A quantum dot of 24 unit cubes in four layers

Layer 1:
· · · · ·
· · · · ·
A · · · ·
· · · · ·

Layer 2:
· · · · ·
· · B C D
E · · F G
H · · · ·

Layer 3:
· I J K ·
· L M N ·
O P Q R ·
S T U · ·

Layer 4:
· · · · ·
· V · · ·
· W X · ·
· · · · ·

Layers are stacked along z, with x to the right and y up the page. Bound the lowest eigenvalue λ of the continuum −∇² in the union of A to X, with ψ = 0 on its surface. How is the kinetic energy shared between the directions?

Bounds, including the ranges in percent, are rounded outwards (lower ones down, upper ones up). Gaps and those ranges come from the printed bounds.

Enlarging the dot lowers λ, so the enclosing 5×4×4 box gives λ ≥ π²(1/25 + 1/16 + 1/16) ≥ 1.628. The ball of the same volume 24, with a radius just under 1.7895, lies lower too (Faber–Krahn), so λ ≥ π²/1.7895² ≥ 3.082. Along a wall-to-wall chord of length ℓ, the kinetic energy is at least π²/ℓ² per unit probability. Summed over the axis-parallel chords through a point, 1/ℓ² is 1/16 + 1/16 + 1/4 = 3/8 in P and Q; 1/16 + 1/9 + 1/4 = 61/144 in L, M, O and R; 1/9 + 1/9 + 1/4 = 17/36 in N; 1/9 + 1/4 + 1/4 = 11/18 in C and S; 1/4 + 1/4 + 1/4 = 3/4 in F and W; 1/16 + 1/9 + 1 = 169/144 in I, J, T and U; and no less in A, B, D, E, G, H, K, V and X. So λ ≥ 3π²/8 ≥ 3.701.

A plane section, which costs at least its own lowest level (certified separately), can replace two of the chords. Each cube then pays for its section and for the chord normal to it.

normal | sections and their lower bounds | a cheapest cube | λ ≥
x | ILPTVW 4.48; AEHOS, CFKNR 4.69; BJMQUX 7.26; DG 12.33 | P: 4.48 + π²/16 | 5.09
y | AEFGOPQRWX 4.44; BCDLMNV 4.47; HSTU 9.35; IJK 10.96 | P: 4.44 + π²/16 | 5.05
z | IJKLMNOPQRSTU 1.79; BCDFG 4.69; VWX 9.58; EH 12.33; A 19.73 | O: 1.79 + π²/9 | 2.88

The inscribed 3×3×1 box IJKLMNPQR gives λ ≤ 11π²/9 ≤ 12.07. A better trial state mixes the normalized ground states of four boxes, each extended by zero: u₁ on IJKLMNPQR (3×3×1, level 12.07), u₂ on BCMN (2×1×2, level 14.81), u₃ on CFNR (1×2×2, level 14.81) and u₄ on LPVW (1×2×2, level 14.81). Where they overlap, (∫uᵢuⱼ, ∫∇uᵢ·∇uⱼ) is (0.348, 1.63) for u₁u₂; (0.174, 0.812) for u₁u₃ and u₁u₄; (0.360, 2.67) for u₂u₃. These are rounded to the safe side, and ψ = 10u₁ + 5u₂ + 4u₃ + 2u₄ has ∫ψ² ≥ 215.08 and ∫|∇ψ|² ≤ 2240.69, so λ ≤ 10.42.

Hersch's method gives each shared face its own number p, and adds p∫ψ² over that face to the energy on one side and −p∫ψ² on the other, which changes nothing in total. Each cube then separates into intervals with these Robin coefficients at their ends (∞ at walls), and λ is at least the lowest cube's level. The table gives each interval's two coefficients and its ground state, with rounded constants and coordinates measured within the cube, and adds up the exact levels, each rounded down.

cube | x ends: ground state | y | z | level ≥
A | (∞, ∞): sin(πx) | (∞, ∞): sin(πy) | (∞, −3.5): sinh(3.49z) | 9.86 + 9.86 − 12.21 = 7.51
B | (∞, −0.3): sin(1.35x) | (∞, ∞): sin(πy) | (∞, −2.2): sinh(2.14z) | 1.82 + 9.86 − 4.58 = 7.10
C | (0.3, 2.2): sin(1.28(1−x) + 0.53) | (0.8, ∞): sin(1.96(1−y)) | (∞, −0.4): sin(1.26z) | 1.62 + 3.83 + 1.59 = 7.04
D | (−2.2, ∞): sinh(2.14(1−x)) | (−0.2, ∞): sin(1.43(1−y)) | (∞, ∞): sin(πz) | −4.58 + 2.05 + 9.86 = 7.33
E | (∞, ∞): sin(πx) | (0.6, ∞): sin(1.88(1−y)) | (3.5, −2.5): sinh(2.49z + 0.89) | 9.86 + 3.53 − 6.23 = 7.16
F | (∞, 2.4): sin(2.36x) | (∞, −0.8): sin(0.759y) | (∞, −0.7): sin(0.921z) | 5.58 + 0.57 + 0.84 = 6.99
G | (−2.4, ∞): sinh(2.36(1−x)) | (∞, 0.2): sin(1.69y) | (∞, ∞): sin(πz) | −5.56 + 2.85 + 9.86 = 7.15
H | (∞, ∞): sin(πx) | (∞, −0.6): sin(1.05y) | (∞, −2): sinh(1.92z) | 9.86 + 1.10 − 3.67 = 7.29
I | (∞, −0.7): sin(0.921x) | (−2, ∞): sinh(1.92(1−y)) | (∞, ∞): sin(πz) | 0.84 − 3.67 + 9.86 = 7.03
J | (0.7, 0.3): cos(0.945x − 0.64) | (−2, ∞): sinh(1.92(1−y)) | (∞, ∞): sin(πz) | 0.89 − 3.67 + 9.86 = 7.08
K | (−0.3, ∞): sin(1.35(1−x)) | (−2.2, ∞): sinh(2.14(1−y)) | (∞, ∞): sin(πz) | 1.82 − 4.58 + 9.86 = 7.10
L | (∞, −0.3): sin(1.35x) | (−0.5, 2): sin(0.575(1−y) + 0.28) | (∞, 1.7): sin(2.22z) | 1.82 + 0.33 + 4.94 = 7.09
M | (0.3, 0.1): cos(0.615x − 0.45) | (0.1, 2): sin(1.14(1−y) + 0.52) | (2.2, ∞): sin(2.33(1−z)) | 0.37 + 1.29 + 5.41 = 7.07
N | (−0.1, ∞): sin(1.50(1−x)) | (0.2, 2.2): sin(1.22(1−y) + 0.51) | (0.4, ∞): sin(1.79(1−z)) | 2.26 + 1.49 + 3.20 = 6.95
O | (∞, −1.8): sinh(1.68x) | (1.1, ∞): sin(2.06(1−y)) | (2.5, ∞): sin(2.38(1−z)) | −2.82 + 4.24 + 5.66 = 7.08
P | (1.8, −0.1): sin(0.973x + 0.50) | (1.8, 0.5): cos(1.31y − 0.94) | (∞, 1.2): sin(2.09z) | 0.94 + 1.71 + 4.37 = 7.02
Q | (0.1, 0.5): cos(0.734x − 0.14) | (2.4, −0.1): sin(1.06y + 0.42) | (∞, 2.1): sin(2.31z) | 0.53 + 1.12 + 5.33 = 6.98
R | (−0.5, ∞): sin(1.17(1−x)) | (∞, −0.2): sin(1.43y) | (0.7, ∞): sin(1.92(1−z)) | 1.35 + 2.05 + 3.68 = 7.08
S | (∞, −0.2): sin(1.43x) | (∞, −1.1): sinh(0.553y) | (2, ∞): sin(2.29(1−z)) | 2.05 − 0.31 + 5.23 = 6.97
T | (0.2, −0.2): exp(0.2x) | (∞, −1.8): sinh(1.68y) | (∞, ∞): sin(πz) | −0.04 − 2.82 + 9.86 = 7.00
U | (0.2, ∞): sin(1.69(1−x)) | (∞, −2.4): sinh(2.36y) | (∞, ∞): sin(πz) | 2.85 − 5.56 + 9.86 = 7.15
V | (∞, ∞): sin(πx) | (−1.1, ∞): sinh(0.553(1−y)) | (−1.7, ∞): sinh(1.55(1−z)) | 9.86 − 0.31 − 2.42 = 7.13
W | (∞, 0.5): sin(1.84x) | (∞, 1.1): sin(2.06y) | (−1.2, ∞): sinh(0.790(1−z)) | 3.37 + 4.24 − 0.63 = 6.98
X | (−0.5, ∞): sin(1.17(1−x)) | (∞, ∞): sin(πy) | (−2.1, ∞): sinh(2.03(1−z)) | 1.35 + 9.86 − 4.12 = 7.09

Hence λ ≥ 6.95, set by N, which beats the planes' 5.09. Subdividing tightens this. Each row below uses the optimal p on its grid for the lower bound, and Rayleigh–Ritz with piecewise triquadratic functions for the upper one. Graded parts grow as 1:3:5 from both ends.

parts per side | numbers p | functions | lower | upper | gap/upper | time
1 | 35 | 71 | 7.05 | 8.76 | 20% | 9 ms
2 equal | 428 | 999 | 7.57 | 8.55 | 11% | 50 ms
4 equal | 4016 | 10031 | 7.98 | 8.45 | 5.6% | 0.7 s
4 graded | 4016 | 10031 | 8.09 | 8.42 | 3.9% | 0.9 s
6 graded | 14220 | 36311 | 8.23 | 8.40 | 2.0% | 9.6 s

Let T be the ground state's kinetic energy along one axis. Multiplying that term by t is the same as dividing lengths along the axis by √t, and the new level is at most 8.40 + (t − 1)T.

axis | t | lower | upper | hence
x | 0.64 | 7.41 | 7.70 | T ≤ 2.75
x | 1.44 | 8.77 | 9.12 | T ≥ 0.840
y | 0.64 | 7.24 | 7.54 | T ≤ 3.23
y | 1.44 | 8.88 | 9.22 | T ≥ 1.09
z | 0.64 | 6.33 | 6.56 | T ≤ 5.75
z | 1.44 | 9.83 | 10.22 | T ≥ 3.25

With 8.23 ≤ λ ≤ 8.40, T is 10% to 34% of λ along x (the best trial state has 20.7%), 12% to 40% of λ along y (the best trial state has 24.9%) and 38% to 70% of λ along z (the best trial state has 54.4%).